A two-dimensional acceptor with heavy–light hole mixing

In effective atomic units H = ½p² + 0.2[(p_x² − p_y²)σ_x + 2p_xp_yσ_y] − 2σ_z − 1/r, with Pauli matrices σ for the two hole subbands. Enclose E, the second level with F_z = L_z + σ_z = −1, in the 2D continuum.

Bounds are rounded outwards (lower ones down, upper ones up), and each ε up to which W ≥ 0 is proved is rounded down. Gaps and percentages come from the printed numbers.

The bands' inverse masses are 0.6 and 1.4. At p = 0 the states σ_z = 1, −1 have energies −2 and 2, so the lowest edge is E₀ = −2. The kinetic energy is ½p·Gp for a 4×4 matrix G, whose symmetric choice has eigenvalues 0.2, 1 (×2) and 1.8. The momenta commute, so 0.4iε_abσ_z can be added to G_ab for free, which makes them 0.6 (×3) and 2.2.

The kinetic energy is at least 0.3p², and the sector's second Coulomb level has n = 3/2, so E ≥ −1/(2·0.6·1.5²) − 2 ≥ −2.37038.

To prove E ≥ ε, show that H − ε has at most one negative eigenvalue. For a share t of the kinetic energy, write H − ε = [t(p² + λ²)/2 − 1/r] + W. The bracket is diagonal in the Sturmians, which are Coulomb functions with the common exponent λ and ⟨1/r⟩ = 1. Its entries are tλn − 1, with n = radial nodes + |m| + ½, so only the first few are negative. W is a sum of squares ‖Xψ‖². Projecting each Xψ on a few Sturmians can only lower it, and leaves a finite matrix (Bazley–Fox).

Take t = 0.59, λ = 1 and ε = −2.29501, so that W = ½p·(G − 0.59)p + diag(0.00001, 4.00001). Drop the last term, which is positive. Let c₁ to c₁₀ be ψ's coefficients on (n, m, spin) = (1/2, 0, ↓), (3/2, 0, ↓), (5/2, 0, ↓), (5/2, −2, ↑), (7/2, 0, ↓), (7/2, −2, ↑), (9/2, 0, ↓), (9/2, −2, ↑), (11/2, 0, ↓), (11/2, −2, ↑). The bracket is nonnegative on all others, and on these it gives
  −0.705c₁² − 0.115c₂² + 0.475c₃² + 0.475c₄² + 1.065c₅² + 1.065c₆² + 1.655c₇² + 1.655c₈² + 2.245c₉² + 2.245c₁₀².
Projected on n ≤ 9/2, the term in p·(G − t)p adds
  0.09567(c₁ + (6/7)c₂ − (5/14)c₃ − 2.134c₄ − (1/2)c₅ − (10√30/41)c₆ − (9/14)c₇ − 0.9917c₈ − (5/14)c₉ − 0.5049c₁₀)²
  + 0.1757(c₂ + (3/4)c₃ + (5√6/41)c₄ − (7/12)c₅ − 1.559c₆ − (3/4)c₇ − (15√10/41)c₈ − (5/12)c₉ − 0.5891c₁₀)²
  + 0.2306(c₃ + (20√6/123)c₄ + (5/9)c₅ + 0.2969c₆ − c₇ − (20√10/41)c₈ − (5/9)c₉ − 0.7854c₁₀)²
  + 0.02447(c₄ + 0.4227c₆ − 0.06359c₈ − 0.03238c₁₀)²
  + 0.2278(c₅ + (4√30/41)c₆ − c₉ − (4√210/41)c₁₀)²
  + 0.02801(c₆ + 0.4604c₈ − 0.07659c₁₀)²
  + 0.02757(c₈ + (√21/7)c₁₀)²
  + 0.01476(c₁₀)².
The sum has the diagonal −0.609, 0.131, 0.817, 0.987, 1.45, 1.78, 2.02, 2.57, 2.59, 2.95. Eliminating c₁₀ down to c₁ gives the pivots 2.95, 2.51, 2.47, 1.88, 1.72, 1.31, 0.953, 0.653, 0.0071, −0.791. With only one negative pivot, E ≥ −2.29501.

Now every square is projected on n ≤ N + 1. The upper bound is Rayleigh–Ritz's on n ≤ N, with its own λ, and both are checked in interval arithmetic.
N | functions | λ | t | lower | upper | gap/binding | seconds, given λ
3/2 | 2 | 0.4 | 0.59 | −2.09 | 1.8 | 94 | 0.06
5/2 | 4 | 0.4 | 0.59 | −2.09 | 0.1 | 53 | 0.05
9/2 | 8 | 0.5 | 0.59 | −2.081 | −2.0412 | 0.96 | 0.05
13/2 | 12 | 0.5 | 0.58 | −2.073 | −2.0412 | 0.77 | 0.05
19/2 | 18 | 0.4 | 0.563 | −2.0453 | −2.04129 | 0.097 | 0.06
27/2 | 26 | 0.4 | 0.52 | −2.04164 | −2.041311 | 0.0080 | 0.05
39/2 | 38 | 0.4 | 0.51 | −2.041415 | −2.0413198 | 0.0023 | 0.06
55/2 | 54 | 0.4 | 0.51 | −2.041362 | −2.0413222 | 9.6e-4 | 0.07
79/2 | 78 | 0.4 | 0.51 | −2.041341 | −2.0413231 | 4.3e-4 | 0.08
111/2 | 110 | 0.4 | 0.51 | −2.0413317 | −2.0413233 | 2.0e-4 | 0.1
159/2 | 158 | 0.4 | 0.51 | −2.0413274 | −2.0413234 | 9.7e-5 | 0.2
The binding energy obeys 0.0413234 ≤ E₀ − E ≤ 0.0413274, and relative gaps use its lower end. The earlier lower bounds fall short of the best upper one by 796% (heaviest mass) and 614% (the worked projection).

At N = 159/2 and λ = 0.4, a small t leaves more Sturmians with tλn < 1, and a large t makes W ≥ 0 fail sooner:
t | 1/(tλ) | W ≥ 0 is proved up to ε = | lower
0.05 | 50.0 | −2.00400 | −2.081
0.1 | 25.0 | −2.00800 | −2.04152
0.3 | 8.33 | −2.02400 | −2.041337
0.51 | 4.90 | −2.04080 | −2.0413274
0.55 | 4.55 | −2.04400 | −2.04401

The best Ritz function's moments (uncertified) are ⟨1/r⟩ ≈ 0.0850, ⟨r⟩ ≈ 16.2, ⟨p²⟩ ≈ 0.0876 and ⟨σ_z⟩ ≈ 0.999. The weights of abs(m) = 0 and 2 are 3.0e-4 and 0.99970.

Other levels, bounded the same way:
sector | level | lower | upper | level − E ≥ | ≤
F_z = 1 | 1 | −4.20178 | −4.20151 | −2.16046 | −2.16018
F_z = 0 | 1 | −2.227683 | −2.227681 | −0.186360 | −0.186353
F_z = 2 | 1 | −2.226918 | −2.226917 | −0.185595 | −0.185589
F_z = −1 | 1 | −2.081011 | −2.081007 | −0.039688 | −0.039679

Varying the coefficient of −σ_z:
coefficient of −σ_z | E₀ | binding at least | at most
0 | 0 | 0.274351 | 0.274436
1 | −1 | 0.078199 | 0.078237
2 | −2 | 0.041323 | 0.041328
4 | −4 | 0.040980 | 0.040985
8 | −8 | 0.040889 | 0.040890